Is there a bond in the 4dπ state of BH⁵⁺?

An electron in ℝ³ has H = −½Δ − 5/r_A − 1/r_B in atomic units, with A and B fixed R apart. In ξ = (r_A+r_B)/R and η = (r_B−r_A)/R, the level that becomes 4d in the united atom, 4dπ, has axial angular momentum m = 1, one node in ξ and one node in η. With its energy E(R), does W = E + 5/R have a well, or dip under its limit at infinite R?

Bounds are rounded outwards (lower ones down, upper ones up), with distances after "good to" rounded up. The percentage and the limit on t come from the printed numbers, and are rounded down.

3pπ and 4dπ never cross, so at large R they end at −25/18 (n = 3 on A) and −25/32 (n = 4 on A), 4dπ with parabolic numbers n₁ = 1, n₂ = 1. There W ≈ −25/32 + 4/R + 24/(5R³) (uncertified), which repels at long range through the charges 1 and 4 of the fragments.

With E = −2p²/R², 2r_Ar_B(H−E) is the sum of X = −∂(ξ²−1)∂ + 1/(ξ²−1) + p²(ξ²−1) − 6Rξ on ξ > 1 and Y = −∂(1−η²)∂ + 1/(1−η²) + p²(1−η²) − 4Rη on |η| < 1. X's second eigenvalue α and Y's second β grow with p and cancel at the level, so 4dπ lies above a trial energy exactly when α + β > 0 there. On Laguerre and Legendre series, X and Y are diagonal plus a sum of squares. Dropping the squares beyond a cut gives exact floors under α and β, and zeroing the coefficients beyond it gives ceilings. At R = 49.9, cuts at N Laguerre and L Legendre terms give:
N | L | W ≥ | W ≤ | above −25/32?
3 | 13 | −1.0078 | −0.5968 | undecided
3 | 15 | −0.8451 | −0.6525 | undecided
3 | 17 | −0.7793 | −0.6836 | yes
3 | 19 | −0.7209 | −0.6965 | yes
3 | 21 | −0.7044 | −0.7002 | yes
3 | 24 | −0.7013 | −0.7010 | yes

By the virial theorem the product RE falls as R grows, with slope −⟨−½Δ⟩. So a floor under E at R keeps W ≥ −25/32 inwards as far as (RE + 5)/(−25/32). From R = 60:
E(60) ≥ −0.798, so RW ≥ 60×(−0.798) + 5 = −42.88, good to 54.9.
E(54.9) ≥ −0.8, so RW ≥ 54.9×(−0.8) + 5 = −38.92, good to 49.9.
E(49.9) ≥ −0.802, so RW ≥ 49.9×(−0.802) + 5 = −35.0198, good to 44.9.
E(44.9) ≥ −0.804, so RW ≥ 44.9×(−0.804) + 5 = −31.0996, good to 39.9.
E(39.9) ≥ −0.807, so RW ≥ 39.9×(−0.807) + 5 = −27.1993, good to 34.9.
E(34.9) ≥ −0.81, so RW ≥ 34.9×(−0.81) + 5 = −23.269, good to 29.8.
E(29.8) ≥ −0.815, so RW ≥ 29.8×(−0.815) + 5 = −19.287, good to 24.7.
E(24.7) ≥ −0.822, so RW ≥ 24.7×(−0.822) + 5 = −15.3034, good to 19.6.
E(19.6) ≥ −0.832, so RW ≥ 19.6×(−0.832) + 5 = −11.3072, good to 14.5.
E(14.5) ≥ −0.849, so RW ≥ 14.5×(−0.849) + 5 = −7.3105, good to 9.4.
E(9.4) ≥ −0.884, so RW ≥ 9.4×(−0.884) + 5 = −3.3096, good to 4.3.
E(4.3) ≥ −0.98, so RW ≥ 4.3×(−0.98) + 5 = 0.786, which isn't negative.
These 12 steps (0.2 s) prove W ≥ −25/32 for all R ≤ 60. They exclude neither a well above −25/32 nor one beyond 60. The 4/R alone would allow steps of 4/(25/32) ≈ 5.12; the first is 5.1, and the shortest but the last 5.

At R = 49.9, E ≤ −0.80125 lies at least 0.02 under −25/32, which is at least 19.9% of the repulsion 5/49.9. Multiplying both charges by t and dividing R by t multiplies E by t² and the repulsion by t³, so 4dπ would dip under its limit for t < 0.199.